The mixture A₅B₃C in a one-dimensional trap, with Gaussian forces

Five bosons A of mass 1, three bosons B of mass 6 and one particle C of mass 4 move in ℝ, each with p²/2m + ½mx² (ħ = ω = 1). A pair at distance r has V = 0.5 exp(−r²/2.25) for AA, V = 0.5 exp(−r²/2.25) for AB, V = 0.5 exp(−r²/2.25) for AC, V = 0.5 exp(−r²/2.25) for BB and V = −1.5 exp(−r²/2.25) for BC. E is the ground-state energy.

Bounds, including those on the pairs' levels, are rounded outwards (lower ones down, upper ones up). The gap and percentages come from the printed numbers.

The total mass is 5 + 18 + 4 = 27. Post's identity makes H − 1/2 a sum of pair terms ½wp² + ½kr² + V, with k = mm′/27 and w = (m + m′)²/(27mm′). Bazley's projection certifies their levels.
pair | number | k | w | √(wk) | first order | level ≥
AA | 10 | 1/27 | 4/27 | 0.07407 | 0.0370 + 0.3638 | 0.2221
AB | 15 | 2/9 | 49/162 | 0.25926 | 0.1296 + 0.4058 | 0.5071
AC | 5 | 4/27 | 25/108 | 0.1852 | 0.0926 + 0.4009 | 0.4436
BB | 3 | 4/3 | 4/27 | 0.4444 | 0.2222 + 0.4666 | 0.6865
BC | 3 | 8/9 | 25/162 | 0.3704 | 0.1852 − 1.3778 | −1.2147
So E ≥ 0.5 + 10 × 0.2221 + 15 × 0.5071 + 5 × 0.4436 + 3 × 0.6865 − 3 × 1.2147 = 10.9609.

The internal kinetic energy of A₅ and B₃ can be reshared, since any normalized mix of pᵢ − P/N, pⱼ − P′/N′ and two species' relative momentum is conjugate to r, with P and P′ their total momenta. A share s from N bosons of total mass M gives like pairs w = 4s/M, and n unlike pairs √w = Σ√(s(N − 1)²/Mn) + √((M + M′)²/27MM′n). A gives 0.586 (was 5/27) to AA, 0.311 (was 2/3) to AB and 0.103 (was 4/27) to AC; B gives 0.052 (was 5/27) to AB, 0.566 (was 2/3) to BB and 0.382 (was 4/27) to BC (0.73 s to optimize).
pair | w, rounded down | √(wk) | first order | level ≥
AA | 0.586 × 4/5 ≥ 0.46880 | 0.1318 | 0.0659 + 0.3112 | 0.2676
AB | [√(0.311 × 16/75) + √(0.052 × 2/135) + √(529/36450)]² ≥ 0.16467 | 0.19129 | 0.0956 + 0.4252 | 0.4895
AC | [√(0.103 × 16/25) + √(3/100)]² ≥ 0.18486 | 0.16549 | 0.0827 + 0.4087 | 0.4378
BB | 0.566 × 2/9 ≥ 0.12577 | 0.4095 | 0.2048 + 0.4690 | 0.6715
BC | [√(0.382 × 2/27) + √(121/1458)]² ≥ 0.20820 | 0.4302 | 0.2151 − 1.3608 | −1.1699
Now E ≥ 0.5 + 10 × 0.2676 + 15 × 0.4895 + 5 × 0.4378 + 3 × 0.6715 − 3 × 1.1699 = 11.2123.

From above take exp(−½Σar²), with a = −0.025 for AA, 0.14 for AB, 0.069 for AC, 1.2 for BB and 1.4 for BC. A pair has ⟨r²⟩ = (1/2)R and ⟨exp(−r²/2.25)⟩ = (1 + R/2.25)^(−1/2), where R is its resistance in a network of conductances a. Modes within A have stiffness −5 × 0.025 + 3 × 0.14 + 1 × 0.069 = 0.364 and within B have stiffness 5 × 0.14 + 3 × 1.2 + 1 × 1.4 = 5.7. Energies are rounded up.
pair | R | (1/4)a(1/m + 1/m′) | (1/4)kR | ⟨V⟩ | all such pairs
AA | 2/0.364 ≈ 5.4945 | −0.0125 | 0.0509 | 0.2696 | 3.0800
AB | (4/5)/0.364 + (2/3)/5.7 + 1/2.419 ≈ 2.728 | 0.0409 | 0.1516 | 0.3362 | 7.9305
AC | (4/5)/0.364 + 1/1.745 ≈ 2.771 | 0.0216 | 0.1027 | 0.3348 | 2.2955
BB | 2/5.7 ≈ 0.3509 | 0.1000 | 0.1170 | 0.4651 | 2.0463
BC | (2/3)/5.7 + 1/4.496 ≈ 0.3394 | 0.1459 | 0.0755 | −1.3982 | −3.5304
With the centre of mass, E ≤ 12.3219.

So 11.2123 ≤ E ≤ 12.3219. The gap 1.1096 is 7.4% of the trial state's Σ|⟨V⟩| = 15.0, and resharing closed 18% of Post's. Gaussians of the unrounded widths overshoot the reshared levels by totals of 0.7423 for AA, 0.2009 for AB, 0.0819 for AC, 0.0006 for BB and 0.0017 for BC, leaving 0.0822 for the trial state's extra kinetic energy and rounding. Repulsion wins, as E is above the free 4.5.

Changing only AB gives:
V for AB | A's share to AB | Post | reshared | upper
−0.5 exp(−r²/2.25) | 0.701 | −1.010 | −0.883 | 1.233
0.25 exp(−r²/2.25) | 0.446 | 8.254 | 8.429 | 9.742
exp(−r²/2.25) | 0.557 | 15.004 | 15.134 | 17.092